A moment hierarchy for spins 1 on a tube of 6 stacked squares

All 24 sites have spin s = 1. H = Σ J Sᵢ·Sⱼ over 44 bonds:
J = 4 on 9–13, 10–14, 11–15, 12–16
J = 2 on 1–2, 1–4, 2–3, 3–4, 5–6, 5–8, 6–7, 7–8, 9–10, 9–12, 10–11, 11–12, 13–14, 13–16, 14–15, 15–16, 17–18, 17–20, 18–19, 19–20, 21–22, 21–24, 22–23, 23–24
J = 1 on 1–5, 2–6, 3–7, 4–8, 5–9, 6–10, 7–11, 8–12, 13–17, 14–18, 15–19, 16–20, 17–21, 18–22, 19–23, 20–24
It has 2.8×10¹¹ states and 16 site symmetries. Enclose its ground-state energy E₀.

Bounds are rounded outwards (lower ones down, upper ones up). Gaps and percentages come from the printed bounds.

Luttinger–Tisza. As a matrix, J + diag(μ) ⪰ 0 for μ = 5 on {1,2,3,4,21,22,23,24}, 6 on {5,6,7,8,17,18,19,20} and 9 on {9…16}. Then H + ½Σ μSᵢ² is a sum of squares, and E₀ ≥ −½Σ μ s(s+1) = −½(8×5×2 + 8×6×2 + 8×9×2) ≥ −160.000. With s² instead, unentangled states have ⟨H⟩ ≥ −80.000.

Or split H into solvable pieces and their symmetry images, and add up the minima. S(A) sums the spins on the sites A:
  S₅·S(1,6,8,9) ≥ −1×(4 + 1) = −5 [8 images]
  2 S(1,3)·S(2,4) ≥ −2×2×(2 + 1) = −12; likewise S(21,23)·S(22,24)
  2 S(9,14)·S(10,13) ≥ −2×2×(2 + 1) = −12; likewise S(9,16)·S(12,13), S(10,15)·S(11,14) and S(11,16)·S(12,15)
Pairs in several pieces get their full J: 2×1 = 2 on 5–6; 2×2 = 4 on 9–13 (and pairs equivalent by symmetry). So E₀ ≥ −8×5 − 2×12 − 4×12 = −112. Luttinger–Tisza's optimum would make 2 S(1,3)·S(2,4) ≈ −16.0, below its minimum.

Singlets on 1–2, 3–4, 5–8, 6–7, 9–13, 10–14, 11–15, 12–16, 17–20, 18–19, 21–24, 22–23 give E₀ ≤ −8×4 − 4×8 = −64.

Matrix-product states of spin 0 keeping 10, 30, 100 and 300 multiplets (17 s) certify E₀ ≤ −99.220, −99.605, −99.632 and −99.631. From below, minimize ⟨H⟩ over moments that obey ⟨O†O⟩ ≥ 0 for O in a growing span of operators, and two commutator conditions that any ground state meets. Quadratics are Sᵢ·Sⱼ, Sᵢ×Sⱼ and the symmetric traceless tensors SᵢᵃSⱼᵇ (also with i = j). Gaps are relative to the best trial energy, −99.632:
  the identity and the 24 spins, which is Luttinger–Tisza with the best μ (33 moments, <0.1 s): E₀ ≥ −160.000, gap 61%
  + quadratics on the 44 bonds (368 moments, 0.3 s): E₀ ≥ −101.658, gap 2.0%
  + quadratics on 112 pairs within distance 2 (1309 moments, 2 s): E₀ ≥ −100.627, gap 1.0%
  + quadratics on all 276 pairs (2883 moments, 28 s): E₀ ≥ −100.371, gap 0.74%
  + ⟨[H, Sᵢ·Sⱼ×Sₖ]⟩ = 0 (2883 moments, 29 s): E₀ ≥ −100.363, gap 0.73%
  + ⟨[O†, [H, O]]⟩ ≥ 0 (2883 moments, 72 s): E₀ ≥ −100.219, gap 0.59%
So −4.1758 ≤ E₀/24 ≤ −4.1513. Entanglement gains at least −80 + 99.632 = 19.632, and the enclosure's width, 0.587, is 3.0% of that.

The quadratics gain 59.629 in reaching −100.371. That bound falls to −104.280 (7% of the gain lost) without Sᵢ·Sⱼ, falls to −120.463 (34% of the gain lost) without Sᵢ×Sⱼ and barely changes without the tensors.

Uncertified mean ⟨Sᵢ·Sⱼ⟩ in the last relaxation (trial state in brackets), for 72 of the 276 pairs:
  distance 1: −1.404 (−1.395) on 8 pairs like 1–2, −0.985 (−0.991) on 8 pairs like 1–5, −1.350 (−1.338) on 8 pairs like 5–6, −0.846 (−0.841) on 8 pairs like 5–9, −1.103 (−1.103) on 8 pairs like 9–10, −1.491 (−1.474) on 4 pairs like 9–13
  distance 2: 0.988 (0.987) on 4 pairs like 1–3
  distance 3: −0.825 (−0.838) on 8 pairs like 1–7
  distance 4: 0.551 (0.568) on 8 pairs like 1–11
  distance 5: −0.524 (−0.549) on 8 pairs like 1–15
The pieces' gap of 12% arises as the trial state's unrounded correlations give S₅·S(1,6,8,9) ≈ −4.51 against −5, 2 S(1,3)·S(2,4) ≈ −11.16 against −12 and 2 S(9,14)·S(10,13) ≈ −10.3 against −12.

With ⟨H⟩ at most the trial energy, quadratics and commutators certify that in any ground state ⟨Sᵢ·Sⱼ⟩, averaged over the 8 pairs like 5–9, is in [−0.96, −0.659], out of [−2, 1]. Likewise S(S+1) ≤ 2.3, so the total spin is at most 1. As no loop is frustrated, Lieb–Mattis does better, and gives exactly 0.